Weighted clusters for the spin-1/2 Heisenberg model on the rhombus-decorated diamond lattice

Spins 1/2 sit on the infinite diamond lattice with every bond replaced by two paths of two bonds. Its 3D cell has ten sites (A1, A2, B1 to B8), and B7(0,0,−1) is B7 shifted by (0,0,−1) cells. Each cell's 16 bonds are equivalent, with J = 1: A1–B1, A1–B2, A1–B3, A1–B4, A1–B5, A1–B6, A1–B7(0,0,−1), A1–B8(0,1,0), A2–B1, A2–B2, A2–B3(0,−1,0), A2–B4(0,0,1), A2–B5(−1,0,0), A2–B6(−1,0,0), A2–B7, A2–B8.
H = Σ J Sᵢ·Sⱼ counts each bond once, with ħ = 1. Bound the ground-state energy per site, e.

Bounds are rounded outwards (lower ones down, upper ones up), and a tiny safety margin can shift even round values. Gaps and percentages come from the printed numbers.

Let c be the mean of ⟨S·S⟩ over the bonds. Then e = 1.6 c. Adding angular momenta shows 8c ≥ −5/2 on an eight-arm star. Multiplying by 0.2 gives e ≥ −0.5000.

Any state bounds e from above. These repeat a unit along the given cell vectors, perhaps with commuting or disjoint gates on top, so that interval arithmetic can evaluate them on the infinite lattice.
optimized unit | repeated by | e ≤
ten unentangled spins | (1,0,0) (0,1,0) (0,0,1) | −0.4 + 10⁻⁶
ten spins with 16 commuting gates exp(−iθSᶻSᶻ), one a bond, in local axes | (1,0,0) (0,1,0) (0,0,1) | −0.4878
one 10-site cluster | (1,0,0) (0,1,0) (0,0,1) | −0.4591
one 10-site cluster joined by two 4-site gates | (1,0,0) (0,1,0) (0,0,1) | −0.4916

For Anderson's cluster bound, spread one cell's total coupling, 16 for c, over the matching terms in a cluster, to make an operator W. Averaged over its symmetry copies, ⟨W⟩ = 10e in the ground state, so e ≥ λ/10 for its lowest eigenvalue λ. The weights can be tuned, and other terms added with weights that cancel over equivalent places, since neither changes that average. These are six of 40 clusters tried with tuned weights, each the best trade-off of bound and simplicity in its size range, except V, picked as a weaker contrast:
I, A1 with four of its eight neighbours: A1, B1, B4, B6, B8(0,1,0)
II, A1 with seven of its eight neighbours: A1, B1, B3, B5, B7(0,0,−1), B4, B6, B8(0,1,0)
III, A1 with its eight neighbours: A1, B1, B2, B3, B4, B5, B6, B7(0,0,−1), B8(0,1,0)
IV, A1 with its eight neighbours and three further sites: A1, B1, B2, B3, B5, B7(0,0,−1), B4, B6, B8(0,1,0), A2(1,0,0), A2(0,1,0), A2(0,0,−1)
V, a dodecagon: A1, B1, A2, B7, A1(0,0,1), B6(0,0,1), A2(1,0,1), B2(1,0,1), A1(1,0,1), B4(1,0,1), A2(1,0,0), B5
VI, a square with its twelve neighbours: A1, B1, A2, B2, B3, B4, B5, B6, B7, B8, B3(0,−1,0), B4(0,0,1), B5(−1,0,0), B6(−1,0,0), B7(0,0,−1), B8(0,1,0)

The table has certified lower bounds on e, with the number of free weights in brackets. The gap is from a row's best bound to the best trial state's energy, relative to that energy's magnitude, 0.4916.
cluster | sites | bonds | equal weights | tuned weights | added pair terms | added four-site terms | gap | seconds
I | 5 | 4 | −0.6001 | none free | none free | none free | 22% | <0.1
II | 8 | 7 | −0.5143 | −0.5143 (2) | −0.5143 (5) | −0.5143 (31) | 4.6% | 0.2
III | 9 | 8 | −0.5001 | none free | none free | none free | 1.7% | <0.1
IV | 12 | 14 | −0.5957 | −0.5001 (2) | −0.5001 (6) | −0.5001 (87) | 1.7% | 1
V | 12 | 12 | −0.7184 | none free | none free | none free | 46% | <0.1
VI | 16 | 16 | −0.4982 | −0.4979 (1) | −0.4945 (4) | not run | 0.59% | 9
On VI, tuned weights close 4.5% of the gap from −0.4982 and added pair terms 52%. The 9 sites of III beat the 12 of V by 0.2183.

Number the sites of III from 1 to 9. Equal weights put 2 for c on 1–2, 1–3, 1–4, 1–5, 1–6, 1–7, 1–8, 1–9. For total Sᶻ = 3/2, 5/2, 7/2, 9/2, W's lowest levels are −5.0000, −5.0000, −5.0000, 4.0000, and no other sector goes below the least of them. Interval Cholesky factorization proves W ≥ −5.0001, so e ≥ −0.5001.

The best lower bound is the table's entry for VI with added pair terms, whose certificate isn't printed. So −0.4945 ≤ e ≤ −0.4916, which is 0.0916 to 0.0945 below the unentangled state's −0.4. Quantum Monte Carlo on 640 sites at temperature 1/40 gives an uncertified −0.4922 ± 0.0001, 79% of the way from the lower bound to the upper.